A sum of squares for the Ising model in a tilted field on a tetrahedron

Each site has a spin ½ with Pauli matrices X, Y, Z, and a string is a product of these. Enclose the lowest eigenvalue E₀ of
  (a) H = 3Z₁Z₂ + 3Z₁Z₃ + 3Z₁Z₄ + 3Z₂Z₃ + 3Z₂Z₄ + 3Z₃Z₄ − 5X₁ − 5X₂ − 5X₃ − 5X₄ − 2Z₁ − 2Z₂ − 2Z₃ − 2Z₄
  (b) H = 3Z₁Z₂ + 3Z₁Z₃ + 3Z₁Z₄ + 3Z₂Z₃ + 3Z₂Z₄ + 3Z₃Z₄ − 4X₁ − 4X₂ − 4X₃ − 4X₄ − 2Z₁ − 2Z₂ − 2Z₃ − 2Z₄
  (c) H = 3Z₁Z₂ + 3Z₁Z₃ + 3Z₁Z₄ + 3Z₂Z₃ + 3Z₂Z₄ + 3Z₃Z₄ − 2X₁ − 2X₂ − 2X₃ − 2X₄ − Z₁ − Z₂ − Z₃ − Z₄

Bounds are rounded outwards (lower ones down, upper ones up). Percentages come from the rounded numbers as printed.

(a) Giving each term its own lowest eigenvalue, E₀ ≥ −46. The aim is to write the energy as a constant plus squares A†A, whose means cannot be negative. H is unchanged by the site permutations (1 2 3 4) and (1 2). Average the ground state over the group that these generate, and write ≃ between operators that then have equal means. Then H ≃ 18Z₁Z₂ − 20X₁ − 8Z₁. In A†A, two strings with real coefficients leave a cross term only if they commute, and a relative factor i reverses that. Take
  A₁ = 4 − 5X₁ − iY₁ + iY₁Z₂ + iY₁Z₃ + iY₁Z₄
    A₁†A₁ = 45 − 40X₁ − 10Z₁ + 10Z₁Z₂ + 10Z₁Z₃ + 10Z₁Z₄ − 2Z₂ − 2Z₃ − 2Z₄ + 2Z₂Z₃ + 2Z₂Z₄ + 2Z₃Z₄ ≃ 45 − 40X₁ − 16Z₁ + 36Z₁Z₂
Let W = A₁†A₁, and compare it with the energy term by term:
operator | coefficient in W | in 2H
Z₁Z₂ | 36 | 36
X₁ | −40 | −40
Z₁ | −16 | −16
1 | 45 | 0
So 2H ≃ W − 45. As ⟨W⟩ ≥ 0, E₀ ≥ −45/2 = −22.5.

For an upper bound, take these blocks side by side (unnormalized, with Z = 1 on ↑):
  5|↑⟩ + 4|↓⟩ on site 1, with ⟨X₁⟩ = 40/41, ⟨Z₁⟩ = 9/41
  4|↑↑↑⟩ + 5|↑↑↓⟩ + 5|↑↓↑⟩ + 4|↑↓↓⟩ + 5|↓↑↑⟩ + 4|↓↑↓⟩ + 4|↓↓↑⟩ + 2|↓↓↓⟩ on sites 2, 3 and 4, with ⟨X₂⟩ = ⟨X₃⟩ = ⟨X₄⟩ = 136/143, ⟨Z₂⟩ = ⟨Z₃⟩ = ⟨Z₄⟩ = 21/143, ⟨Z₂Z₃⟩ = ⟨Z₂Z₄⟩ = ⟨Z₃Z₄⟩ = −21/143
A term's mean is the product of its parts' means in the blocks. This gives ⟨H⟩ = 3·(9/41)·(21/143) + 3·(9/41)·(21/143) + 3·(9/41)·(21/143) + 3·(−21/143) + 3·(−21/143) + 3·(−21/143) − 5·(40/41) − 5·(136/143) − 5·(136/143) − 5·(136/143) − 2·(9/41) − 2·(21/143) − 2·(21/143) − 2·(21/143) ≤ −21.4954.

Hence −22.5 ≤ E₀ ≤ −21.4954, a gap of 4.7% of the trial energy's depth below the spectrum's mean (at 0). Numerically (uncertified) E₀ ≈ −22.1774, so the upper bound has 68% of the slack.

(b) Term by term, E₀ ≥ −42. Average as before. Then H ≃ 18Z₁Z₂ − 16X₁ − 8Z₁. Take
  A₁ = 11 − 11X₁ − 3iY₁ + 3iY₁Z₂ + 3iY₁Z₃ + 4iY₁Z₄
    A₁†A₁ = 285 − 242X₁ − 66Z₁ + 66Z₁Z₂ + 66Z₁Z₃ + 88Z₁Z₄ − 18Z₂ − 18Z₃ − 24Z₄ + 18Z₂Z₃ + 24Z₂Z₄ + 24Z₃Z₄ ≃ 285 − 242X₁ − 126Z₁ + 286Z₁Z₂
Let W = A₁†A₁:
operator | in W | in 16H
Z₁Z₂ | 286 | 288
X₁ | −242 | −256
Z₁ | −126 | −128
1 | 285 | 0
So 16H ≃ W − 285 + 2Z₁Z₂ − 14X₁ − 2Z₁. As ⟨W⟩ ≥ 0 and no string's mean exceeds 1 in size, E₀ ≥ (−285 − 2 − 14 − 2)/16 = −303/16 = −18.9375.

For an upper bound, take these blocks side by side:
  4|↑⟩ + 3|↓⟩ on site 1, with ⟨X₁⟩ = 24/25, ⟨Z₁⟩ = 7/25
  3|↑↑↑⟩ + 5|↑↑↓⟩ + 5|↑↓↑⟩ + 4|↑↓↓⟩ + 5|↓↑↑⟩ + 4|↓↑↓⟩ + 4|↓↓↑⟩ + 2|↓↓↓⟩ on sites 2, 3 and 4, with ⟨X₂⟩ = ⟨X₃⟩ = ⟨X₄⟩ = 63/68, ⟨Z₂⟩ = ⟨Z₃⟩ = ⟨Z₄⟩ = 7/68, ⟨Z₂Z₃⟩ = ⟨Z₂Z₄⟩ = ⟨Z₃Z₄⟩ = −7/34
This gives ⟨H⟩ = 3·(7/25)·(7/68) + 3·(7/25)·(7/68) + 3·(7/25)·(7/68) + 3·(−7/34) + 3·(−7/34) + 3·(−7/34) − 4·(24/25) − 4·(63/68) − 4·(63/68) − 4·(63/68) − 2·(7/25) − 2·(7/68) − 2·(7/68) − 2·(7/68) ≤ −17.7288.

Hence −18.9375 ≤ E₀ ≤ −17.7288, a gap of 6.8% of the trial energy's depth below the spectrum's mean (at 0). Numerically E₀ ≈ −18.4436, so the upper bound has 59% of the slack.

(c) Term by term, E₀ ≥ −30. Average as before. Then H ≃ 18Z₁Z₂ − 8X₁ − 4Z₁. Take
  A₁ = 10 + 5Z₁Z₃ + 5Z₂Z₃ + 5Z₃Z₄ − 9X₃ − 2Z₃ + 2iZ₁Y₂ − iZ₂Y₃
    A₁†A₁ = 265 + 100Z₁Z₃ + 82Z₂Z₃ + 100Z₃Z₄ − 190X₃ − 40Z₃ + 50Z₁Z₂ + 50Z₁Z₄ − 20Z₁ − 10Z₁Z₂X₃ + 50Z₂Z₄ − 20Z₂ + 20Z₁X₂Z₃ − 20Z₄ − 10Z₂X₃Z₄ + 4Z₂X₃ ≃ 265 + 432Z₁Z₂ − 190X₁ − 100Z₁ + 4Z₁X₂
Let W = A₁†A₁:
operator | in W | in 24H
Z₁Z₂ | 432 | 432
X₁ | −190 | −192
Z₁ | −100 | −96
Z₁X₂ | 4 | 0
1 | 265 | 0
So 24H ≃ W − 265 − 2X₁ + 4Z₁ − 4Z₁X₂. Thus E₀ ≥ (−265 − 2 − 4 − 4)/24 = −275/24 ≥ −11.4584.

For an upper bound, take these blocks side by side:
  |↑↑⟩ + 2|↑↓⟩ + 2|↓↑⟩ + |↓↓⟩ on sites 1 and 3, with ⟨X₁⟩ = ⟨X₃⟩ = 4/5, ⟨Z₁⟩ = ⟨Z₃⟩ = 0, ⟨Z₁Z₃⟩ = −3/5
  2|↑↑⟩ + 3|↑↓⟩ + 3|↓↑⟩ + |↓↓⟩ on sites 2 and 4, with ⟨X₂⟩ = ⟨X₄⟩ = 18/23, ⟨Z₂⟩ = ⟨Z₄⟩ = 3/23, ⟨Z₂Z₄⟩ = −13/23
This gives ⟨H⟩ = 3·(−3/5) + 3·(−13/23) − 2·(4/5) − 2·(18/23) − 2·(4/5) − 2·(18/23) − 3/23 − 3/23 = −232/23 ≤ −10.0869.

Hence −11.4584 ≤ E₀ ≤ −10.0869, a gap of 14% of the trial energy's depth below the spectrum's mean (at 0). Numerically E₀ ≈ −10.8604, so the upper bound has 56% of the slack.